Building the Kantorovich potential of three electrons on 8 sites of a triangular lattice

A finite lattice model has three electrons, at most one per site. Along two unit vectors at 60°, the sites are A (4,0), B (3,1), C (2,2), D (3,2), E (1,3), F (2,3), G (3,3), H (0,4):

      A
     B
    C D
   E F G
  H

The Coulomb pair energy 120/r is rounded to w = 120, 69, 60, 45, 40, 30 at squared distances r² = 1, 3, 4, 7, 9, 16. The mean occupations are ρ = A 0.25, B 0.7, C 0.45, D 0.4, E 0.2, F 0.2, G 0.2, H 0.6. A plan is a mixture of configurations (lists of occupied sites) with these means, and V is the least mean repulsion of any plan. No quantum state with these occupations has less.

The pair energies are
    B   C   D   E   F   G   H
A 120  60  69  40  45  45  30
B     120 120  60  69  60  40
C         120 120 120  69  60
D              69 120 120  45
E                 120  60 120
F                     120  69
G                          45

Given any potential u on the sites, call a configuration's repulsion minus its sum of u its net energy. If c is the lowest of the 56 net energies, averaging gives V ≥ c + Σ u_i ρ_i. Start from the potential of ρ less the one unit of charge nearest the site (its own first), rounded: u = A 95, B 158, C 179, D 172, E 146, F 155, G 110, H 90. The lowest is ADE, with c = 178 − 95 − 172 − 146 = −235, so V ≥ −235 + 419.9 = 184.9.

If every lowest configuration has at most k electrons in a set S, but ρ(S) > k, raising u on S by δ gains δ(ρ(S) − k), until a fuller configuration ties. Each step scans many sets for an S with a large gain. It lists the configurations that are lowest, then one that ties with them soonest and its present net energy.
1. S = ABCDGH has ρ = 2.6 but gets 2 from ADE. CDH has 3 there, at 225 − 179 − 172 − 90 = −216, so δ = 19. Now u = (114, 177, 198, 191, 146, 155, 129, 109), c = −273, V ≥ 196.3.
2. S = BCF has ρ = 1.35 but gets at most 1 from ADE, CDH. BCH has 2 there, at 220 − 177 − 198 − 109 = −264, so δ = 9. Now u = (114, 186, 207, 191, 146, 164, 129, 109), c = −282, V ≥ 199.45.
3. S = ABCDEF has ρ = 2.2 but gets 2 from BCH, CDH. BDE has 3 there, at 249 − 186 − 191 − 146 = −274, so δ = 8. Now u = (122, 194, 215, 199, 154, 172, 129, 109), c = −298, V ≥ 201.05.
4. S = ABCDFG has ρ = 2.2 but gets 2 from BCH, BDE, CDH. ACG has 3 there, at 174 − 122 − 215 − 129 = −292, so δ = 6. Now u = (128, 200, 221, 205, 154, 178, 135, 109), c = −310, V ≥ 202.25.
5. S = ABDFGH has ρ = 2.35 but gets 2 from ACG, BCH, BDE, CDH. BDH has 3 there, at 205 − 200 − 205 − 109 = −309, so δ = 1. Now u = (129, 201, 221, 206, 154, 179, 136, 110), c = −312, V ≥ 202.6.
6. S = AEH has ρ = 1.05 but gets 1 from ACG, BCH, BDE, BDH, BFH, CDH. ADE has 2 there, at 178 − 129 − 206 − 154 = −311, so δ = 1. Now u = (130, 201, 221, 206, 155, 179, 136, 111), c = −313, V ≥ 202.65.

The lowest configurations can now be mixed into ρ, and such a plan attains the bound:
probability | configuration | repulsion | sum of u
0.2 | ACG | 60 + 45 + 69 = 174 | 487
0.2 | BCH | 120 + 40 + 60 = 220 | 533
0.2 | BFH | 69 + 40 + 69 = 178 | 491
0.15 | BDE | 120 + 60 + 69 = 249 | 562
0.15 | BDH | 120 + 40 + 45 = 205 | 518
0.05 | ADE | 69 + 40 + 69 = 178 | 491
0.05 | CDH | 120 + 60 + 45 = 225 | 538
Hence V = 0.2·174 + 0.2·220 + 0.2·178 + 0.15·249 + 0.15·205 + 0.05·178 + 0.05·225 = 202.65, which is 98.87 below the mean field, Σ_{i<j} w_ij ρ_i ρ_j = 301.52. Relative to that 98.87, the gap was 18% initially, 6.4% after step 1, 1.6% after step 3 and 0.051% after step 5.